Planar squeezing of a spin 7: bounds from sums of squares

How closely can a spin have both S_x = 6.5 and S_y = 0? The mean of (S_x − 6.5)² + S_y² is that of H + 42.25. On the 15 states of S = 7, with [S_x, S_y] = iS_z,
H = S_x² + S_y² − 13 S_x.
Bound the lowest eigenvalue E.

Bounds are rounded outwards (lower ones down, upper ones up). Gaps come from the printed numbers, unless stated otherwise.

A coherent state along the unit vector n has ⟨S_x²⟩ = 45.5 n_x² + 3.5, so ⟨H⟩ = 45.5 n_x² + 45.5 n_y² − 91 n_x + 7. At n = (1, 0, 0), E ≤ −38.50. With m the projection on the unrounded best n, the states m = 6 and 5 lie 6.50 and 14.0 above m = 7, and |⟨7|H|5⟩| ≈ 4.77. Mixing m ≥ 5 gives E ≤ −39.970, m ≥ 3 gives E ≤ −40.271 and m ≥ −1 gives E ≤ −40.308.

Berezin–Lieb. H is an integral over coherent-state projectors, which resolve the identity, of a function found by S_x → 8 n_x and S_x² → 8·8.5 n_x² − 4. So E is at least that function's minimum on the sphere. The function is 68 n_x² + 68 n_y² − 104 n_x − 8. Completing squares, E ≥ −8 − 52²/68 ≥ −47.77.

Real squares. No multiple of the Casimir S_x² + S_y² + S_z² = 56 is needed. Completing each square, E ≥ 0 − 6.5² ≥ −42.25. Equality would need the sharp values S_x = 6.5 and S_y = 0, against ΔS_y ΔS_z ≥ |⟨S_x⟩|/2 = 3.25.

Complex squares are positive too, and bring in the commutators:
A = 1.04 S_x − 6.4, A†A = 1.0816 S_x² − 13.312 S_x + 40.96,
B = 0.04 S_z − 0.2 iS_y, B†B = 0.04 S_y² + 0.0016 S_z² − 0.008 S_x.
With 0.04 times the Casimir,
H + 2.24 = 1.04 S_x² + 1.04 S_y² + 0.04 S_z² − 13 S_x = A†A/1.04 + B†B/0.04 + r S_y² − 6.4²/1.04,
where r = 1.04 − 0.2²/0.04 ≈ 0.040 > 0. So E ≥ −2.24 − 6.4²/1.04 ≥ −41.63.

Diagonalization gives E ≤ −40.30867, which is about 1.81 below the best coherent state's −38.500. Gaps are shares of that 1.81. The ground state's unrounded moments give ⟨A†A/1.04⟩ ≈ 0.97, ⟨B†B/0.04⟩ ≈ 0.29 and ⟨r S_y²⟩ ≈ 0.050. The best sums of squares of polynomials of degree d in the spin give these bounds, beside the (uncertified) moments of their dual solutions. Each row has its own certificate, which isn't printed, so d = 1 can beat the rounded squares above.
d | operators | E ≥ | gap | ⟨S_x²⟩ | ⟨S_y²⟩ | ⟨S_z²⟩ | ⟨S_x⟩ | time
1 | 4 | −41.59457 | 71% | 38.38 | 0.56 | 17.06 | 6.19 | 20 ms
2 | 9 | −40.31001 | 0.074% | 45.45 | 1.26 | 9.29 | 6.69 | 50 ms
3 | 16 | −40.30868 | 0.00055% | 45.46 | 1.26 | 9.27 | 6.69 | 0.1 s
exact | – | −40.30868 | – | 45.46 | 1.26 | 9.27 | 6.69 | –

For other spins, with the linear terms multiplied by S/7, the energy, that scale and each method's gap are below. The row S = 7 uses the figures above, and the others unrounded ones.
S | E ≤ | scale | Berezin–Lieb | real squares | d = 1 | d = 2
7/2 | −9.41 | 0.662 | 693% | 174% | 111% | 0.017%
7 | −40.30 | 1.81 | 412% | 107% | 71% | 0.074%
14 | −165.62 | 4.36 | 296% | 77% | 56% | 0.20%
28 | −669.52 | 9.23 | 260% | 70% | 57% | 0.57%